TM gap above band 5 of a centred rectangular photonic crystal of square rods, with plane group c2mm

Light in the plane of an infinite crystal obeys −∇²E = (2πν)² εE, for the field perpendicular to the plane, where ν is 1 over the vacuum wavelength. The cell is spanned by perpendicular vectors of lengths 1 and 0.8, with the extra translation (1/2, 1/2). With centres in fractional coordinates, ε = 4 in squares of side 0.12 (parallel to the axes) centred at (0.15, 0.15), (0.15, 0.85), (0.35, 0.35) and (0.35, 0.65); and ε = 1 elsewhere. Bound max ν₅(k) and min ν₆(k) over the Brillouin zone.

Bounds, including that on |k|, are rounded outwards (lower ones down, upper ones up). So are the percentages that bound gap/midgap, which come from the printed bounds on ν.

Wave vectors are listed in the reciprocal basis, so exp(2πi G·r) is periodic for integers G = (h, j) with h + j even, and |G|² = h² + 1.5625j². The squares fill f = 8×0.12²/0.8 ≈ 0.1440 of the cell. So ε has mean 1.432 and Fourier coefficients 3 × f F S, where F is the product of sin x/x at x = π × side × each Cartesian component of G, and S is the mean of exp(−2πi G·r) over the centres. These are the first few, with each entry calculated from unrounded values:

G | G² | F | S | coefficient
(1, 1) | 2.5625 | 0.941 | 0.345 | 0.140
(2, 0) | 4 | 0.908 | −0.309 | −0.121
(0, 2) | 6.25 | 0.858 | −0.309 | −0.115
(2, 2) | 10.25 | 0.779 | 0.095 | 0.032
(3, 1) | 10.5625 | 0.771 | −0.559 | −0.186
(1, 3) | 15.0625 | 0.682 | −0.559 | −0.165
(4, 0) | 16 | 0.662 | −0.809 | −0.231

Write [g] for a function's matrix in the kept plane waves. Ritz's method, with [ε], gives upper bounds. By Cauchy–Schwarz, multiplication by a positive g is at least the operator that is [1/g]⁻¹ on those waves and 0 on the rest. Apply that to g = c − ε, with a constant c > 4. The omitted waves then decouple and see ε = c. So replacing [ε] by c − [1/g]⁻¹ gives lower bounds, so long as each omitted wave has |k + G|² ≥ cν².

Symmetry and time reversal leave 1/4 of the zone, a quadrilateral with corners Γ = (0, 0), (1, 0), (1, 9/50) and (0, 41/50). There |k| ≤ 1.025, so c = (least omitted |G| − 1.025)²/2.09², rounded down, serves up to ν = 2.09. Where a coarse search puts the edges:

waves | next G² | c | ν₅ at about (0, 0.410) | ν₆ at (1/4, 0) | time
17 | 15.0625 | 1.86 | ≤ 1.582, no lower bound | ≤ 1.677, no lower bound | 4 ms
41 | 36 | 5.66 | [1.494, 1.554] | [1.578, 1.670] | 9 ms
131 | 104 | 19.2 | [1.5409, 1.5462] | [1.6556, 1.6610] | 34 ms
349 | 281 | 56.7 | [1.54467, 1.54559] | [1.6593, 1.6605] | 0.3 s

With 349 waves, the symmetry points and corners have:

k | vacuum ν² | ν₅ | ν₆
Γ | 0, 41/16 (×4), 4 (×2) | [1.453, 1.455] | [1.721, 1.723]
(1/2, 1/2) | 0.64 (×2), 2.64 (×2), 3.77 (×2) | [1.520, 1.522] | [1.697, 1.699]
(1, 0) | 1 (×2), 25/16 (×2), 89/16 (×4) | [1.512, 1.515] | [1.965, 1.968]
(1, 9/50) | 1.05 (×3), 2.18, 5.05 (×2) | [1.497, 1.500] | [1.969, 1.971]

The quadratic form is convex in k. So on a triangle, the top Ritz value in the centre's five lowest states is greatest at a corner, and bounds ν₅ from above. Five triangles give ν₅ ≤ 1.6613:

corners | its ν there
Γ, (1/2, 1/2), (0, 41/100) | 1.5687, 1.5888, 1.6016
Γ, (1, 0), (1/2, 9/100) | 1.6519, 1.6128, 1.4191
Γ, (1, 9/50), (1/2, 1/2) | 1.6613, 1.6140, 1.5942
(0, 41/100), (1/2, 1/2), (0, 41/50) | 1.5784, 1.5721, 1.5436
(1/2, 9/100), (1, 0), (1, 9/50) | 1.4650, 1.5347, 1.5186

For ν₆, take the lower-bound form, replace it by its tangent in k at the centre, and add a large penalty, of rank five, on its own five lowest states there. The least eigenvalue is then at most ν₆², and concave in k, so it's least at a corner. Five triangles give ν₆ ≥ 1.4530:

corners | its ν there
Γ, (1/2, 9/100), (1/2, 1/2) | 1.5215, 1.7033, 1.6228
Γ, (1/2, 1/2), (0, 41/50) | 1.5393, 1.6178, 1.8862
Γ, (1, 0), (1/2, 9/100) | 1.4530, 1.8926, 1.7350
(1/2, 9/100), (1, 0), (1, 9/50) | 1.7016, 1.9547, 1.9597
(1/2, 9/100), (1, 9/50), (1/2, 1/2) | 1.7158, 1.9248, 1.6130

Now bisect the worst cell repeatedly, each half keeping its parent's bound if that is better.

triangles | max ν₅ ≤ | min ν₆ ≥ | gap/midgap ≥ | time
2 + 2 | 1.8730 | 1.3565 | not proved | 0.2 s
5 + 5 | 1.6613 | 1.4530 | not proved | 0.6 s
20 + 20 | 1.5674 | 1.6456 | 4.8% | 2.7 s
80 + 80 | 1.5571 | 1.6591 | 6.3% | 11 s
240 + 240 | 1.5570 | 1.6593 | 6.3% | 30 s

So 1.5570 < ν < 1.6593 has no TM mode. Conversely ν₅ ≥ 1.5559 at about (0.023, 0.344) and ν₆ ≤ 1.6605 at (1/4, 0), which encloses both edges and limits the ratio to 6.6%. Before rounding, the cutoff's uncertainty in those two levels makes up 96% of the enclosures' combined width. Those two Ritz states hold 46% and 18% of their electric energy where ε = 4.

TE modes fill this gap: band 5 runs from below 1.473 at Γ to above 2.029 at (1, 0).

With 143 waves and other sizes:

side | max ν₅ | min ν₆
0.09 | [1.680, 1.698] | [1.721, 1.726]
0.11 | [1.577, 1.588] | [1.681, 1.689]
0.13 | [1.525, 1.533] | [1.617, 1.628]
0.15 | [1.486, 1.492] | [1.529, 1.543]

Raising ε anywhere lowers every frequency, so 1.588 < ν < 1.617 stays free of TM modes even if each side errs independently by up to 0.01.